A lower bound worked in full for 3-fluorocyclopropene (C₃H₃F) with C3–F at 2 Å, (4e, 4o)

The model geometry is Cs, with these bond lengths in Å: C1–C2 1.31; C1–C3, C2–C3 1.48; C3–F 1.38; C1–H1, C2–H2 1.06; C3–H3 1.08. Angles: F–C3–C1 118°, H3–C3–C1 125°, H1–C1–C3 145°. Dihedrals: C2–C3–C1–H1 177°, F–C3–C1–C2 about −105°, H3–C3–C1–C2 about 110°. From there C3–F is set to 2 Å, the pieces moving rigidly. H is the Coulomb Hamiltonian of 4 electrons in the 4 natural orbitals of a ¹A′ CASSCF/cc-pVDZ solution, with 13 inner orbitals (9 a′, 4 a″) kept full.

Orbitals (Cs labels; main atomic weights):
1 (a′): mixed; C1/C2 2p 81%, C3 2p 14%
2 (a′): σ(C3–F); F 2p 70%, C3 2p 16%
3 (a′): σ*(C3–F); C3 2p 46%, F 2p 27%
4 (a″): mixed; C1/C2 2p 100%

With E_pq = Σ_σ a†_pσ a_qσ, and leaving out the constant energy of the nuclei and inner orbitals, H = Σ h_pq E_pq + ½ Σ (pq|rs)(E_pq E_rs − δ_qr E_ps). The integrals below, rounded to whole millihartrees (mEh), define this finite model, whose lower bounds say nothing about the continuum. Those not related to them by permutation symmetry are zero.
h₁₁ = −1413, h₂₂ = −1535, h₃₃ = −1219, h₄₄ = −1012, h₁₂ = −101, h₁₃ = 51, h₂₃ = −111
(11|11) = 433, (22|22) = 597, (33|33) = 563, (44|44) = 502, (11|22) = 259, (11|33) = 302, (11|44) = 447, (22|33) = 540, (22|44) = 228, (33|44) = 261
(12|12) = 39, (13|13) = 37, (14|14) = 118, (23|23) = 206, (24|24) = 13, (34|34) = 10
(11|12) = −40, (11|13) = 8, (11|23) = −61, (12|13) = −24, (12|22) = 80, (12|23) = 29, (12|33) = 76, (12|44) = −62, (13|22) = −14, (13|23) = 42, (13|33) = −47, (13|44) = 29, (14|24) = −38, (14|34) = 30, (22|23) = 174, (23|33) = 80, (23|44) = −60, (24|34) = −11

Enclose its lowest singlet energy E by a trial state and a certificate short enough to check.

Energy bounds are rounded outwards (lower ones down, upper ones up), and floors on eigenvalues and the certificate's constant are rounded down. Gaps come from the printed energies.

The determinant Φ with occupations |2200⟩ has E₀ = 2h₁₁ + 2h₂₂ + (11|11) + (22|22) + 4(11|22) − 2(12|12) = −3908. These orthogonal functions have its spin:
E₃₂²Φ/2, with coupling to Φ (23|23) = 206, lies −2h₂₂ + 2h₃₃ − (22|22) + (33|33) − 4(11|22) + 4(11|33) + 2(12|12) − 2(13|13) = 774 above it
E₄₁²Φ/2, with coupling to Φ (14|14) = 118, lies −2h₁₁ + 2h₄₄ − (11|11) + (44|44) − 4(11|22) + 4(22|44) + 2(12|12) − 2(24|24) = 799 above it
E₄₁E₄₂Φ, with squared norm 2 and coupling to Φ 2(14|24) = −76
E₃₁E₃₂Φ, with squared norm 2 and coupling to Φ 2(13|23) = 84
E₃₁²E₄₂²Φ/4, with coupling to Φ 0
On Φ and these, H − E₀ has the lower triangle [0; 206, 774; 118, 0, 799; −76, 0, 214, 1910; 84, 62, 0, 20, 1648; 0, 118, 206, −84, 76, 1535]. The coefficients 1, −0.25, −0.16, 0.06, −0.04, 0.04 give E ≤ −3908 − 84.4098/1.1001 ≤ −3984.72. Full CI, which is numerically exact, gives E ≤ −3986.772, so the correlation energy E₀ − E is 78.772 mEh.

On 4 electrons, H is a sum over pairs of K = (h + h′)/3 + v, where h and h′ act on the pair's two electrons and v is their repulsion. A singlet has on average 3 singlet and 3 triplet pairs. Each costs at least K's lowest eigenvalue for its spin (the D condition). The normalized pair 11 has 2×(−1413)/3 + 433 = −509.0, and 12 has (−1413 − 1535)/3 + 259 ± 39. Here are K's blocks, as rounded lower triangles, each with a floor on its eigenvalues that was proved by exact elimination.
Singlet 11, 12, 13, 22, 23, 33, 44: [−509.0; −104.2, −684.7; 35.4, −122.0, −538.3; 39.0, 65.5, 41.0, −426.3; −33.9, 32.0, 84.3, 193.7, −172.0; 37.0, 59.4, −42.4, 206.0, 60.8, −249.7; 118.0, −53.7, 42.4, 13.0, −15.6, 10.0, −172.7] ≥ −795.3
Singlet 14, 24, 34: [−243.3; −133.7, −608.0; 76.0, −108.0, −472.7] ≥ −684.8
Triplet 12, 13, 23: [−762.7; −74.0, −612.3; 26.0, 0.3, −584.0] ≥ −795.8
Triplet 14, 24, 34: [−479.3; −57.7, −634.0; 16.0, −86.0, −492.7] ≥ −685.0
So E ≥ −3×795.3 − 3×795.8 = −4773.3, a gap of 998% of the correlation energy.

Holes give the Q condition. The full shell has the Fock elements F₁₁ = −1413 + 433 + 2×259 − 39 + 2×302 − 37 + 2×447 − 118 = 842, F₂₂ = −1535 + 597 + 2×259 − 39 + 2×540 − 206 + 2×228 − 13 = 858, F₃₃ = −1219 + 563 + 2×302 − 37 + 2×540 − 206 + 2×261 − 10 = 1297, F₄₄ = −1012 + 502 + 2×447 − 118 + 2×228 − 13 + 2×261 − 10 = 1221, F₁₂ = −37, F₁₃ = −17 and F₂₃ = −64, and the energy tr(h + F) = −961. Its 4 holes have −F for h and the same repulsion, and form 3 singlet and 3 triplet pairs.
Singlet 11, 12, 13, 22, 23, 33, 44: [−128.3; −39.1, −268.7; 19.3, −63.7, −374.0; 39.0, 130.6, 41.0, 25.0; −33.9, 20.7, 130.3, 276.2, 27.7; 37.0, 59.4, −58.5, 206.0, 143.3, −301.7; 118.0, −53.7, 42.4, 13.0, −15.6, 10.0, −312.0] ≥ −496.3
Singlet 14, 24, 34: [−122.7; −87.7, −452.0; 64.7, −49.7, −568.3] ≥ −589.0
Triplet 12, 13, 23: [−346.7; −15.7, −448.0; 37.3, 46.3, −384.3] ≥ −480.1
Triplet 14, 24, 34: [−358.7; −11.7, −478.0; 4.7, −27.7, −588.3] ≥ −594.9
So E ≥ −961 − 3×589.0 − 3×594.9 = −4512.7, a gap of 668%.

Subtracting squares first does better. Let γ_pq = ⟨E_pq⟩ and Γ_pq,rs = Σ_στ ⟨a†_pσ a†_qτ a_sτ a_rσ⟩ = Γ_qp,sr = Γ_rs,pq in a real state, so that ⟨H⟩ = Σ h_pq γ_pq + ½ Σ (pr|qs) Γ_pq,rs. ‖B‖² is ⟨B†B⟩ summed over any spin components, P†_pq = a†_p↑a†_q↓ + a†_q↑a†_p↓ (one term if p = q), and σ_pq = a†_p σ a_q with Pauli's matrices.
s₁ = ‖P†₂₂ + 0.49P†₂₃ + 0.26P†₃₃ + 0.19P†₁₂‖² = 1.62 − 0.0361γ₁₁ − 1.2762γ₂₂ − 0.3077γ₃₃ − 0.38γ₁₂ − 0.1862γ₁₃ − 1.2348γ₂₃ + 0.0361Γ₁₂,₁₂ + 0.0361Γ₁₂,₂₁ + 0.5Γ₂₂,₂₂ + 0.2401Γ₂₃,₂₃ + 0.2401Γ₂₃,₃₂ + 0.0338Γ₃₃,₃₃ + 0.38Γ₁₂,₂₂ + 0.1862Γ₁₂,₂₃ + 0.1862Γ₁₂,₃₂ + 0.0988Γ₁₂,₃₃ + 0.98Γ₂₂,₂₃ + 0.26Γ₂₂,₃₃ + 0.2548Γ₂₃,₃₃
s₂ = ‖P†₁₁ − 0.34P†₁₂ + 0.22P†₄₄‖² = 1.2796 − 1.1156γ₁₁ − 0.1156γ₂₂ − 0.0484γ₄₄ + 0.68γ₁₂ + 0.5Γ₁₁,₁₁ + 0.1156Γ₁₂,₁₂ + 0.1156Γ₁₂,₂₁ + 0.0242Γ₄₄,₄₄ − 0.68Γ₁₁,₁₂ + 0.22Γ₁₁,₄₄ − 0.1496Γ₁₂,₄₄
s₃ = ‖σ₁₁ − 0.44σ₁₂ − 0.37σ₁₃ + 0.09σ₂₃‖² = 3γ₁₁ + 0.5808γ₂₂ + 0.435γ₃₃ − 2.64γ₁₂ − 2.22γ₁₃ + 0.9768γ₂₃ − 3Γ₁₁,₁₁ − 0.3872Γ₁₂,₁₂ − 0.1936Γ₁₂,₂₁ − 0.2738Γ₁₃,₁₃ − 0.1369Γ₁₃,₃₁ − 0.0162Γ₂₃,₂₃ − 0.0081Γ₂₃,₃₂ + 2.64Γ₁₁,₁₂ + 2.22Γ₁₁,₁₃ − 0.8312Γ₁₂,₁₃ − 0.6856Γ₁₂,₃₁ + 0.2376Γ₁₃,₂₂ + 0.1332Γ₁₃,₂₃ + 0.0666Γ₁₃,₃₂
s₄ = ‖P†₂₃ + 0.6P†₁₃ − 0.12P†₁₂‖² = 2.7488 − 0.3744γ₁₁ − 1.0144γ₂₂ − 1.36γ₃₃ − 1.2γ₁₂ + 0.24γ₁₃ + 0.144γ₂₃ + 0.0144Γ₁₂,₁₂ + 0.0144Γ₁₂,₂₁ + 0.36Γ₁₃,₁₃ + 0.36Γ₁₃,₃₁ + Γ₂₃,₂₃ + Γ₂₃,₃₂ − 0.144Γ₁₂,₁₃ − 0.24Γ₁₂,₂₃ − 0.144Γ₁₂,₃₁ − 0.24Γ₁₂,₃₂ + 1.2Γ₁₃,₂₃ + 1.2Γ₁₃,₃₂
s₅ = ‖P†₁₁ + 0.54P†₂₂ + 0.22P†₃₃ + 0.18P†₄₄‖² = 1.3724 − γ₁₁ − 0.2916γ₂₂ − 0.0484γ₃₃ − 0.0324γ₄₄ + 0.5Γ₁₁,₁₁ + 0.1458Γ₂₂,₂₂ + 0.0242Γ₃₃,₃₃ + 0.0162Γ₄₄,₄₄ + 0.54Γ₁₁,₂₂ + 0.22Γ₁₁,₃₃ + 0.18Γ₁₁,₄₄ + 0.1188Γ₂₂,₃₃ + 0.0972Γ₂₂,₄₄ + 0.0396Γ₃₃,₄₄
s₆ = ‖σ₂₃ − 0.54σ₁₂ − 0.24σ₃₂‖² = 1.0476γ₂₂ + 3γ₃₃ − 0.5832Γ₁₂,₁₂ − 0.2916Γ₁₂,₂₁ − 2.1152Γ₂₃,₂₃ − 1.0576Γ₂₃,₃₂ − 0.2592Γ₁₂,₂₃ − 0.5184Γ₁₂,₃₂ + 3.24Γ₁₃,₂₂ + 1.44Γ₂₂,₃₃
s₇ = ‖P†₁₁ − 0.87P†₂₃ + 0.17P†₄₄‖² = 2.5427 − γ₁₁ − 0.7569γ₂₂ − 0.7569γ₃₃ − 0.0289γ₄₄ + 0.5Γ₁₁,₁₁ + 0.7569Γ₂₃,₂₃ + 0.7569Γ₂₃,₃₂ + 0.01445Γ₄₄,₄₄ − 1.74Γ₁₁,₂₃ + 0.17Γ₁₁,₄₄ − 0.2958Γ₂₃,₄₄

In ⟨H⟩ − 389s₁ − 259.3s₂ − 37s₃ − 104.9s₄ − 59s₅ − 15.3s₆ − 26.7s₇, these coefficients change:
constant: −1.62×389 − 1.2796×259.3 − 2.7488×104.9 − 1.3724×59 − 2.5427×26.7 ≥ −1399.2
γ₁₁: −1413 + 0.0361×389 + 1.1156×259.3 − 3×37 + 0.3744×104.9 + 59 + 26.7 ≈ −1095.71
γ₂₂: −1535 + 1.2762×389 + 0.1156×259.3 − 0.5808×37 + 1.0144×104.9 + 0.2916×59 − 1.0476×15.3 + 0.7569×26.7 ≈ −902.28
γ₃₃: −1219 + 0.3077×389 − 0.435×37 + 1.36×104.9 + 0.0484×59 − 3×15.3 + 0.7569×26.7 ≈ −995.57
γ₄₄: −1012 + 0.0484×259.3 + 0.0324×59 + 0.0289×26.7 ≈ −996.77
γ₁₂: −202 + 0.38×389 − 0.68×259.3 + 2.64×37 + 1.2×104.9 ≈ −6.94
γ₁₃: 102 + 0.1862×389 + 2.22×37 − 0.24×104.9 ≈ 231.4
γ₂₃: −222 + 1.2348×389 − 0.9768×37 − 0.144×104.9 = 207.09
Γ₁₁,₁₁: 216.5 − 0.5×259.3 + 3×37 − 0.5×59 − 0.5×26.7 = 155
Γ₁₂,₁₂: 259 − 0.0361×389 − 0.1156×259.3 + 0.3872×37 − 0.0144×104.9 + 0.5832×15.3 ≈ 236.72
Γ₁₂,₂₁: 39 − 0.0361×389 − 0.1156×259.3 + 0.1936×37 − 0.0144×104.9 + 0.2916×15.3 ≈ 5.1
Γ₁₃,₁₃: 302 + 0.2738×37 − 0.36×104.9 ≈ 274.37
Γ₁₃,₃₁: 37 + 0.1369×37 − 0.36×104.9 ≈ 4.3
Γ₂₂,₂₂: 298.5 − 0.5×389 − 0.1458×59 ≈ 95.4
Γ₂₃,₂₃: 540 − 0.2401×389 + 0.0162×37 − 104.9 + 2.1152×15.3 − 0.7569×26.7 ≈ 354.45
Γ₂₃,₃₂: 206 − 0.2401×389 + 0.0081×37 − 104.9 + 1.0576×15.3 − 0.7569×26.7 ≈ 3.97
Γ₃₃,₃₃: 281.5 − 0.0338×389 − 0.0242×59 ≈ 266.92
Γ₄₄,₄₄: 251 − 0.0242×259.3 − 0.0162×59 − 0.01445×26.7 ≈ 243.38
Γ₁₁,₁₂: −80 + 0.68×259.3 − 2.64×37 ≈ −1.36
Γ₁₁,₁₃: 16 − 2.22×37 = −66.14
Γ₁₁,₂₂: 39 − 0.54×59 = 7.14
Γ₁₁,₂₃: −48 + 1.74×26.7 ≈ −1.54
Γ₁₁,₃₃: 37 − 0.22×59 = 24.02
Γ₁₁,₄₄: 118 − 0.22×259.3 − 0.18×59 − 0.17×26.7 ≈ 45.8
Γ₁₂,₁₃: −122 + 0.8312×37 + 0.144×104.9 = −76.14
Γ₁₂,₂₂: 160 − 0.38×389 = 12.18
Γ₁₂,₂₃: 58 − 0.1862×389 + 0.24×104.9 + 0.2592×15.3 ≈ 14.71
Γ₁₂,₃₁: −48 + 0.6856×37 + 0.144×104.9 ≈ −7.53
Γ₁₂,₃₂: −28 − 0.1862×389 + 0.24×104.9 + 0.5184×15.3 ≈ −67.32
Γ₁₂,₃₃: 84 − 0.0988×389 ≈ 45.57
Γ₁₂,₄₄: −76 + 0.1496×259.3 ≈ −37.21
Γ₁₃,₂₂: 58 − 0.2376×37 − 3.24×15.3 ≈ −0.36
Γ₁₃,₂₃: 152 − 0.1332×37 − 1.2×104.9 ≈ 21.19
Γ₁₃,₃₂: 84 − 0.0666×37 − 1.2×104.9 ≈ −44.34
Γ₂₂,₂₃: 348 − 0.98×389 = −33.22
Γ₂₂,₃₃: 206 − 0.26×389 − 0.1188×59 − 1.44×15.3 ≈ 75.82
Γ₂₂,₄₄: 13 − 0.0972×59 ≈ 7.27
Γ₂₃,₃₃: 160 − 0.2548×389 ≈ 60.88
Γ₂₃,₄₄: −22 + 0.2958×26.7 ≈ −14.1
Γ₃₃,₄₄: 10 − 0.0396×59 ≈ 7.66
Sharing each, unrounded, among its equal moments gives new integrals, and a new K.
Singlet 11, 12, 13, 22, 23, 33, 44: [−420.47; −2.60, −424.18; 7.77, −7.32, −418.42; 7.14, 6.98, −0.26, −410.72; −1.09, 12.26, −12.73, 25.32, −274.19; 24.02, 32.22, −11.93, 75.82, 91.86, −129.87; 45.80, −26.31, 42.43, 7.27, −9.97, 7.66, −177.74] ≥ −431.00
Singlet 14, 24, 34: [−132.49; −101.16, −392.01; 97.57, −36.49, −393.11] ≥ −429.14
Triplet 12, 13, 23: [−434.37; 0.21, −427.03; 2.45, 31.61, −282.13] ≥ −434.51
Triplet 14, 24, 34: [−368.49; −25.16, −418.01; 37.57, −14.49, −413.11] ≥ −434.50
So E ≥ −1399.2 − 3×431.00 − 3×434.51 = −3995.73, a gap of 11%, and with the short trial state −3995.73 ≤ E ≤ −3984.72.

What each square buys, with the weights optimized afresh each time:
square | E ≥ with those up to it | E ≥ with all but it
s₁ | −4252 | −4435
s₂ | −4175.2 | −4171.4
s₃ | −4108.9 | −4175.2
s₄ | −4073.5 | −4078.4
s₅ | −4055.5 | −4050.8
s₆ | −4010.6 | −4037.1
s₇ | −3995.1 | −4010.6

A semidefinite program over all squares of aa, a†a† and a†a (DQG) certifies −3987.671 (a gap of 1.1%, in 0.03 s). Adding T1 and T2′, the sums of two squares of cubic operators whose three-electron terms cancel, gives −3986.773 (exact but for rounding).